An SU(N) antiferromagnet on a graph of five sites and five bonds

Each site has one of N colours A, B, …, and Pᵢⱼ swaps two sites. Enclose the lowest eigenvalue E₀ of
  (a) H = P₁₂ + P₂₃ + 3P₂₄ + P₃₄ + P₄₅, with N = 3
  (b) H = P₁₂ + 2P₂₃ + 2P₂₄ + 2P₃₄ + P₄₅, with N = 3
  (c) H = 3P₁₂ + 3P₂₃ + 2P₂₄ + P₃₄ + 2P₄₅, with N = 3
  (d) H = 3P₁₂ + 3P₂₃ + 4P₂₄ + 3P₃₄ + 3P₄₅, with N = 3

Bounds are rounded outwards (lower ones down, upper ones up). Percentages come from the rounded numbers as printed.

(a) Each swap is ±1, so E₀ ≥ −7. A group of sites is classified by Young diagrams of at most N rows, written by their row lengths. The sum of the swaps of a new site with the group equals the content of the new box, its column minus its row (Jucys and Murphy). Too few colours forbid the lowest contents. Split H into the left sides of
  P₁₂ + P₂₃ + P₂₄ ≥ −2: site 2's box has content at least 1 − N = −2
  P₂₄ + P₃₄ + P₄₅ ≥ −2: site 4's box has content at least −2
  P₂₄ ≥ −1
The shared terms add up: 1 + 1 + 1 = 3 for P₂₄. So E₀ ≥ −5.

For an upper bound, take the antisymmetric states of colours AB on sites 1 and 5; ABC on sites 2, 3 and 4. A swap is −1 within a group, and between groups its mean is the chance that the two colours agree. So ⟨H⟩ = 1/3 − 1 + 3·(−1) − 1 + 1/3 = −13/3 ≤ −4.3333.

Hence −5 ≤ E₀ ≤ −4.3333, a gap of 10% of the trial energy's depth below the spectrum's mean (at 7/3). Numerically (uncertified) E₀ ≈ −4.7581, so the upper bound has 64% of the slack.

(b) Each swap is ±1, so E₀ ≥ −8. Split H into the left sides of
  P₁₂ + P₂₃ + P₂₄ ≥ −2: site 2's box has content at least −2
  P₂₄ + P₃₄ + P₄₅ ≥ −2: site 4's box has content at least −2
  P₂₃ + P₃₄ ≥ −2
Here 1 + 1 = 2 for P₂₃, P₃₄, P₂₄. So E₀ ≥ −6.

For an upper bound, take the antisymmetric states of colours AB on sites 1 and 5; ABC on sites 2, 3 and 4. So ⟨H⟩ = 1/3 + 2·(−1) + 2·(−1) + 2·(−1) + 1/3 = −16/3 ≤ −5.3333.

Hence −6 ≤ E₀ ≤ −5.3333, a gap of 8.3% of the trial energy's depth below the spectrum's mean (at 8/3). Numerically E₀ ≈ −5.7588, so the upper bound has 64% of the slack.

(c) Each swap is ±1, so E₀ ≥ −11. Split H into the left sides of
  P₁₂ + P₂₃ + P₂₄ ≥ −2: site 2's box has content at least −2
  P₂₄ + P₃₄ + P₄₅ ≥ −2: site 4's box has content at least −2
  2P₁₂ + 2P₂₃ + P₄₅ ≥ −5
Here 2 + 1 = 3 for P₁₂, P₂₃; 1 + 1 = 2 for P₄₅, P₂₄. So E₀ ≥ −9.

For an upper bound, take the antisymmetric states of colours ABC on sites 1, 2 and 3; AC on sites 4 and 5. So ⟨H⟩ = 3·(−1) + 3·(−1) + 2·(1/3) + 1/3 + 2·(−1) = −7.

Hence −9 ≤ E₀ ≤ −7, a gap of 19% of the trial energy's depth below the spectrum's mean (at 11/3). Numerically E₀ ≈ −7.5090, so the lower bound has 75% of the slack.

(d) Each swap is ±1, so E₀ ≥ −16. Split H into the left sides of
  P₁₂ + P₂₃ + P₂₄ ≥ −2: site 2's box has content at least −2
  3(P₂₄ + P₃₄ + P₄₅) ≥ −6: site 4's box has content at least −2
  2P₁₂ + 2P₂₃ ≥ −4
Here 2 + 1 = 3 for P₁₂, P₂₃; 1 + 3 = 4 for P₂₄. So E₀ ≥ −12.

For an upper bound, take the antisymmetric states of colours AC on sites 1 and 5; ABC on sites 2, 3 and 4. So ⟨H⟩ = 3·(1/3) + 3·(−1) + 4·(−1) + 3·(−1) + 3·(1/3) = −8.

Hence −12 ≤ E₀ ≤ −8, a gap of 30% of the trial energy's depth below the spectrum's mean (at 16/3). Numerically E₀ ≈ −10.1978, so the upper bound has 55% of the slack.